⁸⁰Zr in the p1/2–g9/2 shell model with a Gaussian force, spin 2

⁸⁰Zr is modelled as two protons and two neutrons outside an inert ⁷⁶Sr core, in the finite basis of the orbits 1p1/2 and 0g9/2 at ε = 0 and 0.9 MeV. They interact only through the force v exp(−r₁₂²/b²), for oscillator orbitals of length b, with v = −36, −24, 12 and 60 MeV in triplet-even, singlet-even, triplet-odd and singlet-odd states. Bound E, the lowest of the 28 levels with spin I = 2 and either parity.

Bounds are rounded outwards (lower ones down, upper ones up). Gaps come from the printed numbers.

Diagonal elements of the interaction V, in MeV:
p1/2–p1/2, J = 0, 1: −0.45, −1.20
p1/2–g9/2, J = 4, 5: −1.20, −0.36 (T = 0) and 0.30, −0.26 (T = 1)
g9/2–g9/2, J = 0…9: −0.95, 1.08, −0.30, 0.16, −0.09, −0.16, 0.01, −0.53, 0.08, −2.03
Between J = 0 pairs in p1/2, g9/2, V ≈ [−0.45, −0.46; −0.46, −0.95].

Average over all determinants of protons (p1/2)², neutrons (p1/2)². Pair counts times means of the unrounded V, isospin 0 then 1, are 3·(−1.202) + 3·(−0.450) for p1/2–p1/2. With Σε = 0, this centroid, taken without regard to spin, is −4.96.

H is the sum over 6 pairs of V + (ε₁ + ε₂)/3, whose lowest eigenvalues, with their (J, T), are at least −1.429 (9⁺, 0), −1.301 (1⁺, 0), −0.896 (4⁻, 0) and −0.860 (0⁺, 1). So E ≥ 6·(−1.429) ≥ −8.58.

Minimizing ⟨H⟩ over two-body density matrices that obey necessary conditions gives a lower bound. Coupled to good angular momentum, the matrix has 18 entries, with ⟨I²⟩ = 6 (which fixes the spin only on average). D, Q and G require ⟨O†O⟩ ≥ 0 for O = aa, a†a† and a†a, and T1 and T2 require ⟨O†O + OO†⟩ ≥ 0 for a†a†a† and a†a†a, in blocks labelled by the rank, parity and isospin of O. Where a row's optimum clearly violates a block not yet imposed, one is named.
conditions | blocks, largest size | E ≥ | gap | violated eigenvalue | time
D | 14, 2 | −7.82 | 279% | G(0⁺, 1): −1.9 | 10 ms
DQ | 28, 2 | −6.88 | 233% | G(0⁺, 1): −0.65 | 20 ms
DG | 38, 2 | −5.53 | 166% | T2(1/2⁻, 3/2): −0.024 | 20 ms
DQG | 52, 2 | −5.53 | 166% | T2(1/2⁻, 3/2): −0.024 | 30 ms
+T1 | 93, 5 | −5.53 | 166% | T2(1/2⁻, 3/2): −0.024 | 60 ms
+T2 | 140, 16 | −5.40 | 160% | – | 0.2 s
From above, diagonalization in the better parity sector (176 states, 60 ms) gives −2.16. So −5.40 ≤ E ≤ −2.16 MeV, with the lower bound from the +T2 row, whose own certificate isn't printed. Gaps to that upper bound are shares of 2.03 MeV, the depth of V's lowest eigenvalue.

In the trial state, the DQG certificate's squares make up its gap of 3.37 MeV (G 88%, D 12%). Of its 24 G blocks, these matter most. Listed, from unrounded values, are the lowest eigenvalue at the DQ optimum, the MeV lost if the block is dropped, its squares' value in the trial state, and the main transitions in its leading square.
block | eigenvalue | loss | value | transitions
(0⁺, 1) | −0.65 | 0.72 | 0.03 | 89% g9/2→g9/2, 11% p1/2→p1/2
(5⁻, 0) | −0.06 | 0.42 | 1.75 | 96% g9/2→p1/2
(1⁺, 1) | −0.03 | 0.14 | 0.57 | 85% g9/2→g9/2, 15% p1/2→p1/2
(5⁺, 0) | −0.06 | 0.013 | 0.47 | 100% g9/2→g9/2
(3⁺, 0) | −0.04 | 0.0068 | 0.14 | 100% g9/2→g9/2

The orbits' occupations (uncertified), and the number of pairs in the fullest J = 0 isotriplet:
optimum | p1/2 | g9/2 | pairs
DQ | 2.33 | 1.67 | 2.18
DQG | 3.43 | 0.57 | 2.58
+T1 | 3.43 | 0.57 | 2.58
+T2 | 3.62 | 0.38 | 2.72
diagonalization | 1.42 | 2.58 | 0.85

The lowest level of each of these spins, with the same H, has these two lower bounds and upper bound:
I | DQG | +T2 | E ≤
0 | −5.49 | −5.41 | −5.39
2 | −5.53 | −5.40 | −2.16
4 | −5.50 | −5.29 | −2.29
6 | −5.40 | −5.06 | −1.80
8 | −5.18 | −4.66 | −2.05
10 | −4.77 | −4.08 | −2.64
These figures can't order I = 2 against I = 0. Above the I = 0 level, I = 10 lies at 1.31 to 2.77, I = 4 lies at 0.10 to 3.12 and I = 8 lies at 0.73 to 3.36 MeV, and I = 6 lies above it too. A mixture of the I = 0 and 10 trial states has the same ⟨I²⟩ as I = 2 and an energy of at most −5.24, so no further positivity condition could lift that spin's bound above that energy.